Bottom of the lowest band, from local energies, in a base-centred orthorhombic lattice with space group Cmcm

A particle in the infinite continuum has H = −∇² + V, where

V = −2 C₁ − 5 C₂
C₁ = cos x cos y
C₂ = cos x sin y sin z

The coordinates are the phases bᵢ·r of the conventional cell's reciprocal basis, so ∇² = ∂x² + 1.5∂y² + 2∂z², with energies in units of ħ²b₁²/2m. Reciprocal vectors G = (h, j, l) have integer entries with h + j even, and |G|² = h² + 1.5j² + 2l². Bound the least energy E₀, which is measured from V's mean.

Bounds are rounded outwards (lower ones down, upper ones up). Percentages come from the printed numbers.

Term by term V ≥ −(2×1 + 5×1) = −7, and subdividing the cell proves V ≥ v = −5.39. To improve on E₀ ≥ −5.39, write H = (∇ + ∇S)†·(∇ + ∇S) + ε, with S real and periodic. Here ε = V + ∇²S − |∇S|² is the local energy of exp(−S). The first term is nonnegative and annihilates exp(−S), so min ε ≤ E₀ ≤ max ε (Barta).

Build S from C₁ and C₂. Each symmetrized wave C below has −∇²C = tC, so its coefficient in ∇Cᵢ·∇Cⱼ is that in CᵢCⱼ times (tᵢ + tⱼ − t)/2.

wave | t | size at most
C₁ | 2.5 | 1
C₂ | 4.5 | 1
C₃ = cos 2x | 4 | 1
C₄ = cos 2y | 6 | 1
C₅ = sin 2y sin z | 8 | 1
C₆ = cos 2z | 8 | 1
C₇ = cos 2x cos 2y | 10 | 1
C₈ = cos 2x sin 2y sin z | 12 | 1
C₉ = cos 2x cos 2z | 12 | 1
C₁₀ = cos 2y cos 2z | 14 | 1
C₁₁ = cos 2x cos 2y cos 2z | 18 | 1

C₁² = 1/4 + (1/4) C₃ + (1/4) C₄ + (1/4) C₇, so |∇C₁|² = 5/8 + (1/8) C₃ − (1/8) C₄ − (5/8) C₇
C₁C₂ = (1/4) C₅ + (1/4) C₈, so ∇C₁·∇C₂ = −(1/8) C₅ − (5/8) C₈
C₂² = 1/8 + (1/8) C₃ − (1/8) C₄ − (1/8) C₆ − (1/8) C₇ − (1/8) C₉ + (1/8) C₁₀ + (1/8) C₁₁, so |∇C₂|² = 9/16 + (5/16) C₃ − (3/16) C₄ − (1/16) C₆ + (1/16) C₇ + (3/16) C₉ − (5/16) C₁₀ − (9/16) C₁₁

For S = s₁C₁ + s₂C₂, ε has mean −0.625 s₁² − 0.5625 s₂², and its terms include C₁ times −2 − 2.5 s₁ and C₂ times −5 − 4.5 s₂.

The coefficients −0.8 and −10/9 would make ∇²S cancel V. Tuned for a term-by-term estimate, S = −0.37 C₁ − 0.93 C₂ gives
ε = −0.57206875 − 1.075 C₁ − 0.815 C₂ − 0.28739375 C₃ + 0.17928125 C₄ + 0.086025 C₅ + 0.05405625 C₆ + 0.03150625 C₇ + 0.430125 C₈ − 0.16216875 C₉ + 0.27028125 C₁₀ + 0.48650625 C₁₁.
The waves add up to at most 3.878 in size, so E₀ ≥ −4.46.

Tuned for the true minimum, S = −0.42 C₁ − 0.8 C₂ gives
ε = −0.47025 − 0.95 C₁ − 1.4 C₂ − 0.22205 C₃ + 0.14205 C₄ + 0.084 C₅ + 0.04 C₆ + 0.07025 C₇ + 0.42 C₈ − 0.12 C₉ + 0.2 C₁₀ + 0.36 C₁₁.
At (0, 0, π/2), ε ≈ −1.91, and subdivision proves −1.97 ≤ ε ≤ 1.7 everywhere.

Since min ε is concave in S, it can be maximized numerically, and then proved by subdivision. The listed waves join S in order of their terms' sizes in the last ε above. The shortfall is measured from the upper end of −1.0518 ≤ E₀ ≤ −1.0517, which Ritz's method and a Schur complement give in 699 fully symmetric functions (the ground state is positive, so it has that symmetry).

waves in S | rounded coefficients of C₁, C₂ | E₀ ≥ | relative shortfall | time
C₁ and C₂ | −0.41, −0.79 | −1.97 | 87% | 43 ms
+ C₈, C₁₁ | −0.47, −0.96 | −1.62 | 54% | 0.4 s
+ C₃, C₄, C₁₀ | −0.56, −0.97 | −1.36 | 29% | 1.2 s
+ C₅, C₆, C₇, C₉ | −0.60, −0.99 | −1.27 | 21% | 3.9 s
+ 11 more from the previous row's ε | −0.66, −1.1 | −1.133 | 7.7% | 0.8 s
+ 22 more from the previous row's ε | −0.69, −1.1 | −1.079 | 2.6% | 1.7 s

The dual of the first row minimizes the energy over densities subject only to the uncertainty relation ⟨−∇²⟩ ≥ (25/16) ⟨C₁⟩²/⟨5/8 + (1/8) C₃ − (1/8) C₄ − (5/8) C₇⟩ and those for other mixtures of C₁ and C₂. These means are uncertified:

mean of | relaxed density | ground state
C₁ | 0.31 | 0.30
C₂ | 0.47 | 0.28
−∇² | 0.99 | 0.96

Second-order perturbation theory gives −2²×(1/4)/2.5 − 5²×(1/8)/4.5 ≈ −1.0944, which is provably too low, by about 4.1% of |E₀|.